Which solvable potential comes closest to a linear potential with a Yukawa centre?

In the continuum in three dimensions, H = −∇² + V(r) (ħ = 1, mass ½), with V(r) = r − 4e^(−2r)/r. With n radial nodes, bound the levels (n = 0, ℓ = 1), (n = 1, ℓ = 0), (n = 0, ℓ = 2) and (n = 1, ℓ = 1) by pointwise comparison with solvable potentials. Errors, in brackets, are relative to the kinetic energy.

Bounds are rounded outwards (lower ones down, upper ones up). Errors and the gap come from the printed numbers.

Let U be V plus the centrifugal term. If U − W ≥ c everywhere, min–max puts each level above c plus W's level, and U − W ≤ c puts it below. Each c is proved in interval arithmetic, for rounded parameters. Only some of the forms tried are listed. On each side the last is the best, leaving aside any that barely improves on a simpler one. Errors are measured from the middle of the node count's interval.

For n = 0, ℓ = 1, U = r − 4e^(−2r)/r + 2/r², and a validated node count gives 3.2425 < E < 3.2426, with a kinetic energy near 1.28.
- The Coulomb form, W = s(s − 1)/r² − b/r, has the level −b²/(2n + 2s)². With s = 2 and b = 4.15: W = 2/r² − 4.15/r and U − W ≥ 4.036, tightest at r ≈ 1.9. Adding −(4.15/4)² ≈ −1.0764 gives E ≥ 2.95 (23%).
- The Pöschl–Teller form, W = α²s(s − 1)/sinh²(αr) − α²b(b + 1) sech²(αr), has the level −α²(b − s − 2n)² if b > s + 2n. With α = 0.22, s = 1.57 and b = 10.1: W = 0.04331316/sinh²(0.22r) − 5.426124 sech²(0.22r) and U − W ≥ 6.7434, tightest at r ≈ 1.2 and 2.9. Adding −(0.22·8.53)² ≈ −3.5216 gives E ≥ 3.221 (1.7%).
- From below, the search found no gain from moving s away from 2 in the Coulomb form.
- The oscillator form, W = s(s − 1)/r² + b²r², has the level b(4n + 2s + 1). With s = 2 and b = 0.477: W = 2/r² + 0.227529r² and U − W ≤ 1.079, tightest at r ≈ 2.3. Adding 0.477·5 ≈ 2.385 gives E ≤ 3.47 (18%).
- The trigonometric Rosen–Morse form, W = s(s − 1)α²/sin²(αr) − bα cot(αr), has the level −b²/(2n + 2s)² + α²(n + s)² inside a wall at π/α. With α = 0.55, s = 2.13 and b = 2.85: W = 0.72808725/sin²(0.55r) − 1.5675 cot(0.55r) and U − W ≤ 2.3695, tightest at r ≈ 1.2 and 2.8. Adding 1.1715² − (2.85/4.26)² ≈ 0.9248 gives E ≤ 3.295 (4.1%).
- From above, the search found no gain from moving s away from 2 in the oscillator form.
The gap is 5.8%. This is how far the two best curves lie from U:
r | 0.76 | 1.3 | 2 | 2.9 | 3.9
probability inside r | 2% | 14% | 48% | 85% | 98%
Pöschl–Teller, below | 0.070 | 0.002 | 0.008 | 0.00009 | 0.045
trigonometric Rosen–Morse, above | 0.187 | 0.003 | 0.025 | 0.002 | 0.385

For n = 1, ℓ = 0, U = r − 4e^(−2r)/r, and a validated node count gives 3.478 < E < 3.479, with a kinetic energy near 1.84.
- Pöschl–Teller, with α = 1, s = 0.58 and b = 3.04: W = −0.2436/sinh²(r) − 12.2816 sech²(r) and U − W ≥ 2.775, tightest at r ≈ 0.13 and 2.3. Adding −(1·0.46)² ≈ −0.212 gives E ≥ 2.56 (50%).
- Coulomb, with s = 1 and b = 4.12: W = −4.12/r and U − W ≥ 4.021, tightest at r ≈ 1.9. Adding −(4.12/4)² ≈ −1.061 gives E ≥ 2.96 (28%).
- Oscillator, with s = 1 and b = 0.415: W = 0.172225r² and U − W ≤ 1.448, tightest at r ≈ 2.9. Adding 0.415·7 ≈ 2.905 gives E ≤ 4.36 (48%).
- Trigonometric Rosen–Morse, with α = 0.57, s = 1 and b = 2.61: W = −1.4877 cot(0.57r) and U − W ≤ 2.828, tightest at r ≈ 0.76 and 3.5. Adding 1.14² − (2.61/4)² ≈ 0.874 gives E ≤ 3.71 (13%).

For n = 0, ℓ = 2, U = r − 4e^(−2r)/r + 6/r², and a validated node count gives 4.22127 < E < 4.22128, with a kinetic energy near 1.46.
- Coulomb, with s = 3 and b = 6.92: W = 6/r² − 6.92/r and U − W ≥ 5.253, tightest at r ≈ 2.6. Adding −(6.92/6)² ≈ −1.330 gives E ≥ 3.92 (21%).
- Pöschl–Teller, with α = 0.17, s = 2.68 and b = 15.3: W = 0.13011936/sinh²(0.17r) − 7.207371 sech²(0.17r) and U − W ≥ 8.81459, tightest at r ≈ 2.0. Adding −(0.17·12.62)² ≈ −4.60274 gives E ≥ 4.2118 (0.65%).
- Oscillator, with s = 3 and b = 0.419: W = 6/r² + 0.175561r² and U − W ≤ 1.42, tightest at r ≈ 2.9. Adding 0.419·7 ≈ 2.933 gives E ≤ 4.36 (9.5%).
- Trigonometric Rosen–Morse, with α = 0.38, s = 3.65 and b = 6.48: W = 1.396709/sin²(0.38r) − 2.4624 cot(0.38r) and U − W ≤ 3.1138, tightest at r ≈ 1.8 and 3.6. Adding 1.387² − (6.48/7.3)² ≈ 1.1358 gives E ≤ 4.250 (2.0%).

For n = 1, ℓ = 1, U = r − 4e^(−2r)/r + 2/r², and a validated node count gives 4.7651 < E < 4.7652, with a kinetic energy near 1.76.
- Coulomb, with s = 2 and b = 6.89: W = 2/r² − 6.89/r and U − W ≥ 5.241, tightest at r ≈ 2.6. Adding −(6.89/6)² ≈ −1.319 gives E ≥ 3.92 (48%).
- Pöschl–Teller, with α = 0.19, s = 1.57 and b = 13.1: W = 0.03230589/sinh²(0.19r) − 6.668031 sech²(0.19r) and U − W ≥ 8.0055, tightest at r ≈ 1.1 and 3.9. Adding −(0.19·9.53)² ≈ −3.2786 gives E ≥ 4.726 (2.2%).
- Oscillator, with s = 2 and b = 0.383: W = 2/r² + 0.146689r² and U − W ≤ 1.704, tightest at r ≈ 3.4. Adding 0.383·9 ≈ 3.447 gives E ≤ 5.16 (22%).
- Trigonometric Rosen–Morse, with α = 0.43, s = 2.36 and b = 4.45: W = 0.59345504/sin²(0.43r) − 1.9135 cot(0.43r) and U − W ≤ 3.231, tightest at r ≈ 1.1 and 4.1. Adding 1.4448² − (4.45/6.72)² ≈ 1.649 gives E ≤ 4.88 (6.5%).

By these comparisons, the step from (n = 0, ℓ = 1) up to (n = 1, ℓ = 0) is between −0.34 and 0.49, which leaves their order open.